11 + 12 unequal charges on the sphere S² with the Coulomb repulsion 1/r

23 classical particles lie on the unit sphere in ℝ³: 11 of kind A with charge q = 1 and 12 of kind B with charge q = 2. A pair at chord distance r has the energy qq′ times 1/r. Enclose the lowest total energy E₀.

Bounds are rounded outwards (lower ones down, upper ones up). Unless stated otherwise, gaps come from the printed bounds.

With t = x·y = 1 − r²/2, two unit charges have f(t) = 1/(2 − 2t)^(1/2). The zonal polynomials of S² are P₁ = t, P₂ = (3t² − 1)/2, P₃ = (5t³ − 3t)/2, P₄ = (35t⁴ − 30t² + 3)/8, … By the addition theorem, Σ_ij z_i z_j P_k(t_ij) ≥ 0 for any weights z.

First take z = q. Then any h = Σ c_k P_k ≤ f with c₁, c₂, … ≥ 0 gives E₀ ≥ [1225c₀ − 59h(1)]/2, as Σq = 35 and Σq² = 59. That is the Delsarte–Yudin problem for M = 1225/59 ≈ 20.763 equal particles. If their low multipoles vanished, a particle's partners would have Σ t^j = M⟨t^j⟩ − 1, with the uniform average ⟨t^j⟩, that is −1, 5.9209, −1, 3.1525, −1, 1.9661, … The best h of degree m touches f at the nodes t of their Gauss or Radau rule, with weights w, and proves 29.5 Σ w f. The table skips some m, and uses the unrounded t and w.
m | t (w) | f(t) | lower bound
1 | −0.051 (19.76) | 0.6899 | 402.1
2 | −1 (4.9), 0.262 (14.86) | 0.5000, 0.8233 | 433.2
3 | −0.605 (9.72), 0.485 (10.05) | 0.5582, 0.9857 | 452.1
4 | −1 (2.13), −0.344 (9.86), 0.581 (7.77) | 0.5000, 0.6099, 1.093 | 459.44
5 | −0.799 (5.16), −0.099 (8.44), 0.643 (6.16) | 0.5272, 0.6744, 1.183 | 463.24
7 | −0.948 (1.71), −0.596 (5.49), 0.036 (7.12), 0.667 (5.45) | 0.5067, 0.5597, 0.7203, 1.226 | 464.38

A single h touches f at the same t for all pairs, whatever their charges. Instead give pairs of the kinds a and b their own h_ab = c_ab + Σ G_k[a, b] P_k ≤ f. If the matrices G_k are positive semidefinite, each multipole term T_k = ½ Σ_ij q_i q_j G_k[a_i, a_j] P_k(t_ij) is nonnegative, and E is a constant plus Σ_pairs qq′(f − h_ab) + Σ T_k. A certificate of degree 4, checked in interval arithmetic, is
h_AA = 0.85189 + 0.6108 P₁ + 0.3899 P₂ + 0.2265 P₃ + 0.0955 P₄
h_AB = 0.84849 + 0.5849 P₁ + 0.3558 P₂ + 0.188 P₃ + 0.0686 P₄
h_BB = 0.8427 + 0.5602 P₁ + 0.3247 P₂ + 0.1567 P₃ + 0.0493 P₄
The G_k pass an exact positivity test, with determinants 6.2×10⁻⁵, 6.9×10⁻⁶, 0.00015, 2.2×10⁻⁶. The constant is qq′c_ab for each pair, less ½q² Σ_k G_k[a, a] for each particle:
E₀ ≥ 55 × 0.85189 + 264 × 0.84849 + 264 × 0.8427 − 5.5 × 1.3227 − 24 × 1.0909 = 459.87166.

Semidefinite programs give the best certificates. The middle columns are the dual optimum's nearest shell with at least 0.05 partners, as t (partners), and are uncertified.
degree | A around A | A around B | B around B | lower bound | seconds
1 | −0.009 (10) | −0.039 (11) | −0.07 (11) | 402.2 | 0.09
2 | 0.32 (8.17) | 0.278 (7.95) | 0.234 (8.46) | 433.3 | 0.1
4 | 0.662 (5.17) | 0.602 (3.58) | 0.537 (4.87) | 459.89 | 0.2
6 | 0.776 (2.85) | 0.694 (2.69) | 0.599 (3.65) | 465.262 | 0.2
8 | 0.796 (1.22) | 0.707 (3.41) | 0.594 (2.97) | 465.654 | 0.3
13 | 0.788 (0.79) | 0.709 (3.69) | 0.612 (2.4) | 465.776 | 0.7
22 | 0.789 (0.8) | 0.709 (3.67) | 0.612 (2.41) | 465.777 | 1.2

The best of 800 numerical descents (point group C1) has its nearest pairs in these ranges (up to four in a row).
pairs | t (partners) | energy of all such pairs
A around A | 0.81 to 0.76 (1.64), 0.37 to 0.31 (1.27), 0.23 to 0.19 (0.91), 0.06 to −0.06 (1.64) | 44.4071
A around B | 0.74 to 0.66 (3.08), 0.28 to 0.03 (2.58), −0.06 to −0.22 (1.5), −0.34 to −0.44 (0.67) | 219.7051
B around B | 0.65 to 0.55 (2.83), 0.18 to −0.13 (3.33), −0.2 to −0.22 (0.67), −0.3 to −0.32 (0.33) | 201.7745
So 465.777 ≤ E₀ ≤ 465.887. Relative to the correlation energy (the 117.1 saved over random positions), the gap is 1.3% with a single h of degree 7, and with matrices 54% at degree 1, 28% at 2, 5.1% at 4, 0.53% at 6, 0.20% at 8, 0.095% at 13 and 0.094% at 22.

From unrounded values, the last gap comes from f − h on AB pairs (17%), f − h on BB pairs (15%), T₈ (9%), T₇ (9%) and other terms, each no larger (50% in all). In the degree-22 certificate, the top eigenvectors of G₁, G₂, …, times the charges, weight a B 1.87, 1.73, 1.56, 1.35, 1.08, 0.76, 0.32, −0.35 times as much as an A, against the charge ratio 2.